Three lower bounds compared for an octic potential in two dimensions

(a) A particle in two dimensions has H = −∇² + V with V = r⁸/4 + r⁶ + 2r² (ħ²/2m = 1). E₀ is its lowest energy. Bound E₀ by a solvable potential, by a factorization and by Temple's inequality.
(b) E₀ is its lowest energy with angular momentum ℓ = 1. The rest is as in (a).

Bounds are rounded outwards (lower ones down, upper ones up), and energy variances are rounded up. Gaps, percentages and ratios of misses come from the rounded numbers as printed.

(a) The ground state has no node, so work among radial states. Here ∇²ψ = ψ″ + ψ′/r, with weight r.

The harmonic potential V₀ = 25r²/9 has levels eₙ = (5/3)(4n + 2). Since
  V − V₀ + 19/64 = r⁸/4 + r⁶ − 7r²/9 + 19/64 = (r² − 1/2)²(r⁴/4 + 5r²/4 + 19/16) + 7r²/72 ≥ 0
min–max gives E₀ ≥ 10/3 − 19/64 = 583/192.

For real W(r), integrating ‖ψ′ + Wψ‖² by parts gives H = A†A + U, with A = d/dr + W and U = V + div W − W², where div W = W′ + W/r (it is enough to treat ψ that vanish near r = 0). As A†A ≥ 0, E₀ ≥ inf U, and a number lies under U if the difference can be written with no negative term. With W = br⁴ + ar, U = (1/4 − b²)r⁸ + r⁶ − 2abr⁵ + 5br³ + (2 − a²)r² + 2a, and inf U is largest near a = 1.92 and b = 0.500. For W = r⁴/2 + 19r/10,
  div W = 5r³/2 + 19/5 and W² = r⁸/4 + 19r⁵/10 + 361r²/100
  U = r⁶ − 19r⁵/10 + 5r³/2 − 161r²/100 + 19/5
  U − 1829/500 = (r − 3/5)²[(r − 1)²(r² + 13r/10 + 71/180) + r²/180 + 901r/1125] + 11r²/5625 + 19r/18750 ≥ 0
so E₀ ≥ 1829/500 = 3.658.

Let E₁ be the next level in this sector. The harmonic potential V₀ = 9r² has levels eₙ = 3(4n + 2). Since
  V − V₀ + 25/4 = r⁸/4 + r⁶ − 7r² + 25/4 = r²(r² − 4/3)²(r²/4 + 5/3) + 4(r² − 5/4)² + r²/27 ≥ 0
min–max gives E₁ ≥ 18 − 25/4 = 47/4. If E₁ ≥ ρ, then (H − E₀)(H − ρ) ≥ 0, so a state of mean energy η < ρ and variance σ² gives Temple's bounds η − σ²/(ρ − η) ≤ E₀ ≤ η.

For ψ = (1 + 4r²/3)φ with φ = e^(−2r²), (H − 4)ψ = (r¹⁰/3 + 19r⁸/12 + r⁶ − 56r⁴/3 + 38r²/3 − 4/3)φ. Averaging over the normalized φ², ⟨rⁿ⁺²⟩/⟨rⁿ⟩ = (n + 2)/8, so ⟨r²⟩ = 1/4, ⟨r⁴⟩ = 1/8, ⟨r⁶⟩ = 3/32, ⟨r⁸⟩ = 3/32, ⟨r¹⁰⟩ = 15/128, ⟨r¹²⟩ = 45/256, ⟨r¹⁴⟩ = 315/1024, ⟨r¹⁶⟩ = 315/512, ⟨r¹⁸⟩ = 2835/2048 and ⟨r²⁰⟩ = 14175/4096. Then
  ‖ψ‖² = ⟨16r⁴/9 + 8r²/3 + 1⟩ = 2/9 + 2/3 + 1 = 17/9
  (ψ, (H − 4)ψ) = ⟨4r¹²/9 + 22r¹⁰/9 + 35r⁸/12 − 215r⁶/9 − 16r⁴/9 + 98r²/9 − 4/3⟩ = 5/64 + 55/192 + 35/128 − 215/96 − 2/9 + 49/18 − 4/3 = −167/384
  ‖(H − 4)ψ‖² = ⟨r²⁰/9 + 19r¹⁸/18 + 457r¹⁶/144 − 167r¹⁴/18 − 149r¹²/3 + 17r¹⁰/9 + 3326r⁸/9 − 4280r⁶/9 + 1892r⁴/9 − 304r²/9 + 16/9⟩ = 1575/4096 + 5985/4096 + 15995/8192 − 5845/2048 − 2235/256 + 85/384 + 1663/48 − 535/12 + 473/18 − 76/9 + 16/9 = 155471/73728
so η = 4 + (−167/384)/(17/9) = 8203/2176 and σ² = (155471/73728)/(17/9) − (501/2176)² < 1.07. Thus E₀ ≥ 8203/2176 − 1.07/(47/4 − 8203/2176) > 3.635.

So 3.658 ≤ E₀ ≤ 3.770, a gap of 3.0% of the zero-point energy. Numerically (uncertified) E₀ ≈ 3.7317. On the same scale the lower bounds 3.036, 3.658 and 3.635 miss it by 19%, 2.0% and 2.6%, and the upper by 1.0%. Here the factorization comes 0.0967/0.0737 ≈ 1.3 times closer than Temple's inequality.

(b) Writing ψ = re^(iθ)f(r) makes f a radial function in 4 dimensions, with ∇²f = f″ + 3f′/r and weight r³.

The harmonic potential V₀ = 4r² has levels eₙ = 2(4n + 4). Since
  V − V₀ + 1 = r⁸/4 + r⁶ − 2r² + 1 = (1/4)(r⁴ + 2r² − 2)² ≥ 0
min–max gives E₀ ≥ 8 − 1 = 7.

For real W(r), integrating ‖f′ + Wf‖² by parts gives H = A†A + U, with A = d/dr + W and U = V + div W − W², where div W = W′ + 3W/r (it is enough to treat f that vanish near r = 0). With W = br⁴ + ar, U = (1/4 − b²)r⁸ + r⁶ − 2abr⁵ + 7br³ + (2 − a²)r² + 4a, and inf U is largest near a = 2.17 and b = 0.500. For W = r⁴/2 + 13r/6,
  div W = 7r³/2 + 26/3 and W² = r⁸/4 + 13r⁵/6 + 169r²/36
  U = r⁶ − 13r⁵/6 + 7r³/2 − 97r²/36 + 26/3
  U − 331/40 = r⁶ − 13r⁵/6 + 7r³/2 − 97r²/36 + 47/120 = r(r − 1)²[(r − 1)²(r + 5/6) + (r − 1/3)² + 1/18] + (23/36)(r − 18/23)² + 1/2760 ≥ 0
so E₀ ≥ 331/40 > 8.27.

The harmonic potential V₀ = 9r² has levels eₙ = 3(4n + 4). Since
  V − V₀ + 25/4 = r⁸/4 + r⁶ − 7r² + 25/4 = r²(r² − 4/3)²(r²/4 + 5/3) + 4(r² − 5/4)² + r²/27 ≥ 0
min–max gives E₁ ≥ 24 − 25/4 = 71/4.

For f = φ = e^(−3r²/2), (H − 12)f = (r⁸/4 + r⁶ − 7r²)φ. Averaging over the normalized φ², ⟨rⁿ⁺²⟩/⟨rⁿ⟩ = (n + 4)/6, so ⟨r²⟩ = 2/3, ⟨r⁴⟩ = 2/3, ⟨r⁶⟩ = 8/9, ⟨r⁸⟩ = 40/27, ⟨r¹⁰⟩ = 80/27, ⟨r¹²⟩ = 560/81, ⟨r¹⁴⟩ = 4480/243 and ⟨r¹⁶⟩ = 4480/81. Then
  (f, (H − 12)f) = ⟨r⁸/4 + r⁶ − 7r²⟩ = 10/27 + 8/9 − 14/3 = −92/27
  ‖(H − 12)f‖² = ⟨r¹⁶/16 + r¹⁴/2 + r¹² − 7r¹⁰/2 − 14r⁸ + 49r⁴⟩ = 280/81 + 2240/243 + 560/81 − 280/27 − 560/27 + 98/3 = 5138/243
so η = 12 − 92/27 = 232/27 and σ² = 5138/243 − (92/27)² = 6950/729. Thus E₀ ≥ 232/27 − (6950/729)/(71/4 − 232/27) = 67216/8901 > 7.55.

So 8.27 ≤ E₀ ≤ 8.60, a gap of 3.9% of the height above the bottom of the well. Numerically (uncertified) E₀ ≈ 8.365. On the same scale the lower bounds 7.00, 8.27 and 7.55 miss it by 16%, 1.1% and 9.7%, and the upper by 2.8%. Here the factorization comes 0.815/0.095 ≈ 8.6 times closer than Temple's inequality.